Exactly solvable pieces for the SU(4) Heisenberg model on the triangular kagome lattice, J = (1/2, 1)

SU(4) spins, each with four colours, sit on the infinite triangular kagome lattice (a kagome lattice with a small triangle set into each triangle). Its 2D cell has nine sites (A1 to A3, B1 to B6), and B5(0,−1) is B5 shifted by (0,−1) cells. Each cell's 18 bonds form two symmetry classes:
class 1, J₁ = 1/2: A1–B1, A1–B3, A1–B5(0,−1), A1–B6(0,−1), A2–B1, A2–B2, A2–B4, A2–B5, A3–B2, A3–B3, A3–B4(−1,0), A3–B6(−1,0) (making a connected net)
class 2, J₂ = 1: B1–B2, B1–B3, B2–B3, B4–B5, B4–B6, B5–B6 (making triangles)
H = Σ J Pᵢⱼ counts each bond once, and Pᵢⱼ swaps two sites' colours. Bound the ground-state energy per site, e.

Decimal bounds are rounded outwards (lower ones down, upper ones up). Gaps and percentages come from the printed numbers.

Let pₖ be the mean of ⟨P⟩ over class k. The classes have 4/3 and 2/3 bonds per site, so e = (2/3)p₁ + (2/3)p₂. An operator inequality on a small piece, averaged over its symmetry copies, constrains p₁ and p₂ in any state. Minimizing e under such constraints gives a lower bound. A piece's sites are numbered as listed. The sum C of all swaps within a set equals Σ (column − row) over the boxes of its Young diagram, which has at most four rows, and subsets' diagrams combine by the Littlewood–Richardson rule. Diagrams are given by row lengths, in the order of the C terms.

Single bonds allow −1 ≤ p₁, p₂ ≤ 1, so e ≥ −4/3, with the optimum p = (−1, −1).

Stars.
(a) On the four-arm star {B1, A1, A2, B2, B3}, P₁₂+P₁₃+P₁₄+P₁₅ = C(1…5) − C(2…5) has minimum −3, at [2,1³] [2,1,1] (C = −5, −2), and next −2, for example at [2,2,1] [2,2] (C = −2, 0). Its bonds 1–2, 1–3 (class 1) and 1–4, 1–5 (class 2) give 2p₁ + 2p₂ ≥ −3, which the last optimum's −4 violates.
By (a), e = (1/3)(2p₁ + 2p₂) ≥ −1, now at p = (−3/4, −3/4).

Simplices gain nothing, as p = (−3/4, −3/4) still satisfies both inequalities kept for these pieces: 2p₁ + p₂ ≥ −3, from equal weights on the triangle {A2, B1, B2}; and 3p₂ ≥ −3, from equal weights on the triangle {B1, B2, B3}.

Complete multipartite pieces gain nothing, as p = (−3/4, −3/4) still satisfies the one inequality kept for these pieces: 2p₁ + 2p₂ ≥ −4, from equal weights on the square {A1, B2, B1, B3} (opposite corners first).

Pieces with weighted inner bonds gain nothing, as p = (−3/4, −3/4) still satisfies all 19 inequalities kept for these pieces, which aren't listed here.

Trial states give upper bounds.
A group of n sites, antisymmetrized in n colours, has P = −1 inside. Between groups of n and m sites with s colours in common, ⟨P⟩ = s/(nm).
Colour {A1, B1, B2, B3} with 1,2,3,4, {A2, B4, B5, B6} with 1,2,3,4 and {A3} with 1, and repeat in every cell. Then p₁ = (4 × (−1) + 8 × 1/4)/12 = −1/6 and p₂ = −1, so e ≤ −7/9 < −0.7777.
Random colours have e = 1/3, and the trial state gains 10/9 on that.

Each row keeps the pieces above it, except in the last column. Gaps run from the exact fractions above to the −7/9 of the trial state, relative to that gain.
pieces added | inequalities kept for these pieces (the strongest for each left side) | e ≥ | gap | e ≥ from these and single bonds
single bonds | 4 | −1.3334 | 50% | −1.3334
stars | 5 | −1.0000 | 20% | −1.0000
simplices | 2 | −1.0000 | 20% | −1.3334
complete multipartite pieces | 1 | −1.0000 | 20% | −1.3334
pieces with weighted inner bonds | 19 | −1.0000 | 20% | −1.3334
Of the inequalities kept in all rows together, 23 aren't printed above, as no bound in the table needs them.

So −1.0000 ≤ e ≤ −0.7777. With e ≤ −7/9, single bonds and the lettered inequalities force p₁ ≤ −0.166; p₂ ≤ −0.166. Separable pairs have p₁ ≥ 0 and p₂ ≥ 0, so there are entangled bonds in classes 1 and 2.

Varying J₁ alone also uses:
  4p₁ ≥ −3, from equal weights on the four-arm star {A1, B1, B3, B5(0,−1), B6(0,−1)}
The bound is then a broken line:
J₁ | optimal p | e ≥
0 to 1/2 | (−1/2, −1) | −2/3 − (2/3)J₁
1/2 to 2 | (−3/4, −3/4) | −1/2 − J₁